⁵³Ca in the f7/2–p3/2–p1/2–f5/2 shell model with a contact force

⁵³Ca is modelled as 13 neutrons outside an inert ⁴⁰Ca core, in the finite basis of the orbits 0f7/2, 1p3/2, 1p1/2 and 0f5/2 at ε = 0, 2.1, 4 and 6.5 MeV. They interact only through the contact force −C b³ δ(r₁ − r₂), for oscillator orbitals of length b, with C = 50 MeV. Bound the ground-state energy E, the lowest of 7,531 levels.

Bounds are rounded outwards (lower ones down, upper ones up). Gaps come from the printed numbers, and each set of other percentages is rounded to sum to 100%, counting any unlisted rest.

Some diagonal elements of the interaction V, in MeV:
p3/2–p3/2, J = 0, 2: −1.80, −0.36
p3/2–p1/2, J = 1, 2: 0, −0.72
p3/2–f5/2, J = 1…4: 0, −0.12, 0, −0.39
p1/2–p1/2, J = 0: −0.90
p1/2–f5/2, J = 2, 3: −0.41, 0
f5/2–f5/2, J = 0, 2, 4: −1.82, −0.42, −0.17
Between J = 0 pairs in f7/2, p3/2, p1/2, f5/2, V ≈ [−2.43, −0.97, −0.68, −2.11; −0.97, −1.80, −1.27, −0.84; −0.68, −1.27, −0.90, −0.59; −2.11, −0.84, −0.59, −1.82].

Average over all determinants of (f7/2)⁸ (p3/2)⁴ (p1/2)¹. Pair counts times means of the unrounded V are 28·(−0.3474) for f7/2–f7/2, 32·(−0.1711) for f7/2–p3/2, 8·(−0.1711) for f7/2–p1/2, 6·(−0.6002) for p3/2–p3/2 and 4·(−0.4502) for p3/2–p1/2. With Σε = 12.4, this centroid gives E ≤ −9.57.

H is the sum over 78 pairs of V + (ε₁ + ε₂)/12, whose lowest eigenvalues are at least −4.807 (J = 0), −1.674 (J = 2), −1.319 (J = 0) and −0.944 (J = 4). So E ≥ 78·(−4.807) ≥ −374.95. By Sasaki's bound one pair state holds at most (13 − 1)/2 = 6 pairs, so filling the multiplets gives E ≥ 6·(−4.807) + 30·(−1.674) + 6·(−1.319) + 36·(−0.944) ≥ −120.96.

Minimizing ⟨H⟩ over two-body density matrices that obey necessary conditions gives a lower bound. Coupled to good angular momentum, the matrix has 94 entries. D, Q and G require ⟨O†O⟩ ≥ 0 for O = aa, a†a† and a†a, and T1 and T2 require ⟨O†O + OO†⟩ ≥ 0 for a†a†a† and a†a†a, in blocks labelled by the rank of O. Where a row's optimum clearly violates a block not yet imposed, one is named.
conditions | blocks, largest size | E ≥ | gap | violated eigenvalue | time
D | 7, 8 | −374.93 | 6969% | G(1): −8.7 | 40 ms
DQ | 14, 8 | −92.83 | 1576% | G(1): −2.5 | 60 ms
DG | 15, 13 | −12.25 | 35% | Q(0): −0.26 | 0.1 s
DQG | 22, 13 | −11.47 | 20% | T1(3/2): −0.039 | 0.1 s
+T1 | 31, 28 | −11.28 | 16% | T2(7/2): −0.010 | 0.3 s
+T2 | 41, 89 | −11.12 | 13% | – | 3 s
From above, Hartree–Fock (90 ms) gives −9.57 and diagonalization (7,531 states, 0.5 s) gives −10.43. So −11.12 ≤ E ≤ −10.43 MeV, with the lower bound from the +T2 row, whose own certificate isn't printed. Gaps to that upper bound are shares of 5.23 MeV, the depth of V's lowest eigenvalue.

In the trial state, the DQG certificate's squares make up its gap of 1.04 MeV (G 86%, Q 11%, D 3%). Of its 8 G blocks, these matter most. Listed, from unrounded values, are the lowest eigenvalue at the DQ optimum, the MeV lost if the block is dropped, its squares' value in the trial state, and the main transitions in its leading square.
block | eigenvalue | loss | value | transitions
(1) | −2.50 | 2.9 | 0.58 | 61% f7/2→f7/2, 13% f5/2→f7/2, 13% f5/2→f5/2
(3) | −2.50 | 0.44 | 0.10 | 57% f7/2→f7/2, 12% p3/2→p3/2, 11% p3/2→f7/2
(2) | −2.19 | 0.18 | 0.17 | 77% f5/2→f7/2, 5% f5/2→p3/2, 5% p3/2→f7/2
(4) | −1.93 | 0.057 | 0.03 | 91% f5/2→f7/2
(5) | −2.50 | 0.0086 | 0.01 | 56% f7/2→f7/2, 20% f5/2→f7/2, 18% p3/2→f7/2

The orbits' occupations (uncertified), and the number of pairs in the fullest J = 0 state, with I the total spin:
optimum | f7/2 | p3/2 | p1/2 | f5/2 | pairs | ⟨I²⟩
DQ | 5.97 | 2.80 | 1.23 | 3.00 | 21.24 | −316.2
DQG | 7.75 | 3.65 | 1.14 | 0.46 | 1.43 | 0.009
+T1 | 7.70 | 3.51 | 1.18 | 0.61 | 1.61 | 0.006
+T2 | 7.70 | 3.57 | 1.19 | 0.53 | 1.55 | 0.1
Hartree–Fock | 8.00 | 4.00 | 1.00 | <0.001 | 1.00 | 0.8
diagonalization | 7.89 | 3.94 | 1.01 | 0.17 | 1.10 | 0.8
The +T2 optimum is still no state, as an odd number of nucleons has ⟨I²⟩ ≥ 3/4.

With ⟨H⟩ ≤ −10.42 (just above the upper bound) added, the last rung proves that the lowest state has, on average, 7.24 to 7.98 nucleons in f7/2, 2.98 to 3.99 in p3/2, 0.46 to 1.78 in p1/2 and 0.06 to 1.15 in f5/2.